A sum of squares for eight Majorana fermions with seven couplings

The γᵢ are Hermitian, with γᵢγⱼ + γⱼγᵢ = 2δᵢⱼ, and act on 16 states, of both fermion parities. A string is a Hermitian product such as iγ₁γ₂, and squares to 1. Enclose the lowest eigenvalue E₀ of
  (a) H = −2iγ₂γ₄ − 2iγ₂γ₆ + iγ₆γ₇ + 2γ₁γ₂γ₄γ₇ + γ₁γ₂γ₇γ₈ − 2γ₃γ₄γ₆γ₈ − 2γ₃γ₅γ₆γ₇
  (b) H = −2iγ₂γ₄ − 2iγ₂γ₆ − 4iγ₆γ₇ + 3γ₁γ₂γ₄γ₇ + 2γ₁γ₂γ₇γ₈ − γ₃γ₄γ₆γ₈ − γ₃γ₅γ₆γ₇

Bounds are rounded outwards (lower ones down, upper ones up). Unless stated otherwise, percentages come from the rounded numbers as printed.

(a) Giving each term its own lowest eigenvalue, E₀ ≥ −12. The aim is to write the energy as a constant plus squares A†A, whose means cannot be negative. Take
  A₁ = 4 + 9γ₁γ₂γ₄γ₇ − γ₄γ₈ − 2iγ₁γ₂γ₄γ₆ + 3iγ₁γ₄γ₆γ₇ + γ₄γ₅γ₇γ₈ − 4γ₁γ₂γ₃γ₄γ₅γ₆ − 2γ₁γ₂γ₃γ₆γ₇γ₈
    A₁†A₁ = 132 + 72γ₁γ₂γ₄γ₇ − 8γ₄γ₅γ₇γ₈ + 18γ₁γ₂γ₇γ₈ + 36iγ₆γ₇ − 54iγ₂γ₆ + 18γ₁γ₂γ₅γ₈ − 72γ₃γ₅γ₆γ₇ − 36γ₃γ₄γ₆γ₈ + 4iγ₁γ₂γ₅γ₆γ₇γ₈ + 16iγ₃γ₅
  A₂ = 4 − 9γ₃γ₄γ₆γ₈ − 2iγ₂γ₃γ₄γ₈ + 8iγ₂γ₃γ₆γ₈ + 2γ₁γ₂γ₃γ₄γ₅γ₆ + 2γ₁γ₂γ₃γ₄γ₆γ₇
    A₂†A₂ = 173 − 72γ₃γ₄γ₆γ₈ − 36iγ₂γ₆ − 144iγ₂γ₄ − 36γ₁γ₂γ₅γ₈ + 36γ₁γ₂γ₇γ₈
  A₃ = 4 − 4iγ₃γ₅ + 2γ₄γ₅γ₇γ₈ − γ₁γ₂γ₃γ₆γ₇γ₈
    A₃†A₃ = 37 − 32iγ₃γ₅ + 16γ₄γ₅γ₇γ₈ − 8iγ₁γ₂γ₅γ₆γ₇γ₈
Let W = 2A₁†A₁ + A₂†A₂ + A₃†A₃, and compare it with the energy term by term:
operator | coefficient in W | in 72H
iγ₂γ₄ | −144 | −144
iγ₂γ₆ | 2·(−54) − 36 = −144 | −144
iγ₆γ₇ | 2·36 = 72 | 72
γ₁γ₂γ₄γ₇ | 2·72 = 144 | 144
γ₁γ₂γ₇γ₈ | 2·18 + 36 = 72 | 72
γ₃γ₄γ₆γ₈ | 2·(−36) − 72 = −144 | −144
γ₃γ₅γ₆γ₇ | 2·(−72) = −144 | −144
γ₄γ₅γ₇γ₈ | 2·(−8) + 16 = 0 | 0
γ₁γ₂γ₅γ₈ | 2·18 − 36 = 0 | 0
iγ₁γ₂γ₅γ₆γ₇γ₈ | 2·4 − 8 = 0 | 0
iγ₃γ₅ | 2·16 − 32 = 0 | 0
1 | 2·132 + 173 + 37 = 474 | 0
So 72H = W − 474. As ⟨W⟩ ≥ 0, E₀ ≥ −79/12 ≥ −6.5834.

For an upper bound, start from the uniform mixture with iγ₂γ₄ = iγ₃γ₅ = 1, iγ₆γ₇ = −1. With c = cos θ and s = sin θ, U = exp(iθG/2) has U†PU = cP + i·sPG if P anticommutes with G. Apply U in turn for
  G = γ₃γ₄γ₇γ₈, c₁ = 4/5, s₁ = −3/5
  G = iγ₁γ₂γ₃γ₄γ₅γ₆, c₂ = 15/17, s₂ = 8/17
  G = γ₂γ₃γ₅γ₇, c₃ = 24/25, s₃ = 7/25
Only products of the fixed strings have nonzero means in the starting state, so ⟨iγ₂γ₄⟩ = c₁c₃ = 96/125, ⟨iγ₂γ₆⟩ = c₂s₃ = 21/85, ⟨iγ₆γ₇⟩ = −c₁c₂c₃ = −288/425, ⟨γ₁γ₂γ₄γ₇⟩ = −s₂ = −8/17, ⟨γ₁γ₂γ₇γ₈⟩ = 0, ⟨γ₃γ₄γ₆γ₈⟩ = −s₁c₂c₃ = 216/425, ⟨γ₃γ₅γ₆γ₇⟩ = c₂c₃ = 72/85. This gives ⟨H⟩ = −2·(96/125) − 2·(21/85) − 288/425 + 2·(−8/17) − 2·(216/425) − 2·(72/85) ≤ −6.3595.

Hence −6.5834 ≤ E₀ ≤ −6.3595, a gap of 3.5% of the trial energy's depth below the spectrum's mean (at 0). Numerically (uncertified) E₀ ≈ −6.5186, so the upper bound has 71% of the slack. Of the unrounded lower bound's slack in the ground state, in shares rounded to add up, the squares in turn hold 42%, 47%, 11%.

(b) Term by term, E₀ ≥ −15. Take
  A₁ = 5γ₁γ₂γ₄γ₇ − 2γ₄γ₈ + 4iγ₁γ₇ + 2iγ₁γ₄γ₆γ₇
    A₁†A₁ = 49 + 20γ₁γ₂γ₇γ₈ − 40iγ₂γ₄ − 20iγ₂γ₆
  A₂ = 6 + 5iγ₃γ₅ − 2iγ₃γ₄γ₇γ₈
    A₂†A₂ = 65 + 60iγ₃γ₅ + 20γ₄γ₅γ₇γ₈
  A₃ = 4 − 6iγ₆γ₇ + γ₂γ₇ − iγ₃γ₅ − 3iγ₁γ₂γ₄γ₆ − iγ₁γ₂γ₆γ₈ − iγ₃γ₄γ₇γ₈
    A₃†A₃ = 65 − 48iγ₆γ₇ − 8iγ₃γ₅ − 12iγ₂γ₆ − 12γ₃γ₅γ₆γ₇ + 36γ₁γ₂γ₄γ₇ + 12γ₁γ₂γ₇γ₈ − 12γ₃γ₄γ₆γ₈ − 2γ₄γ₅γ₇γ₈
Let W = 6A₁†A₁ + A₂†A₂ + 10A₃†A₃:
operator | in W | in 120H
iγ₂γ₄ | 6·(−40) = −240 | −240
iγ₂γ₆ | 6·(−20) + 10·(−12) = −240 | −240
iγ₆γ₇ | 10·(−48) = −480 | −480
γ₁γ₂γ₄γ₇ | 10·36 = 360 | 360
γ₁γ₂γ₇γ₈ | 6·20 + 10·12 = 240 | 240
γ₃γ₄γ₆γ₈ | 10·(−12) = −120 | −120
γ₃γ₅γ₆γ₇ | 10·(−12) = −120 | −120
iγ₃γ₅ | 60 + 10·(−8) = −20 | 0
γ₄γ₅γ₇γ₈ | 20 + 10·(−2) = 0 | 0
1 | 6·49 + 65 + 10·65 = 1009 | 0
So 120H = W − 1009 + 20iγ₃γ₅. As ⟨W⟩ ≥ 0 and no string's mean exceeds 1 in size, E₀ ≥ (−1009 − 20)/120 = −8.575.

For an upper bound, start from the uniform mixture with iγ₂γ₄ = iγ₆γ₇ = 1, iγ₃γ₅ = −1. Apply U in turn for
  G = γ₁γ₂γ₄γ₆, c₁ = 15/17, s₁ = 8/17
  G = iγ₄γ₆, c₂ = 24/25, s₂ = 7/25
  G = γ₁γ₄γ₇γ₈, c₃ = 24/25, s₃ = −7/25
Then ⟨iγ₂γ₄⟩ = c₂c₃ = 576/625, ⟨iγ₂γ₆⟩ = s₂ = 7/25, ⟨iγ₆γ₇⟩ = ⟨γ₃γ₅γ₆γ₇⟩ = c₁c₂c₃ = 1728/2125, ⟨γ₁γ₂γ₄γ₇⟩ = −s₁c₂c₃ = −4608/10625, ⟨γ₁γ₂γ₇γ₈⟩ = c₂s₃ = −168/625, ⟨γ₃γ₄γ₆γ₈⟩ = 0. This gives ⟨H⟩ = −2·(576/625) − 2·(7/25) − 4·(1728/2125) + 3·(−4608/10625) + 2·(−168/625) − 1728/2125 ≤ −8.3077.

Hence −8.575 ≤ E₀ ≤ −8.3077, a gap of 3.2% of the trial energy's depth below the spectrum's mean (at 0). Numerically E₀ ≈ −8.3941, so the lower bound has 68% of the slack. The squares hold 61%, 13%, 25%, and the leftover terms 1%.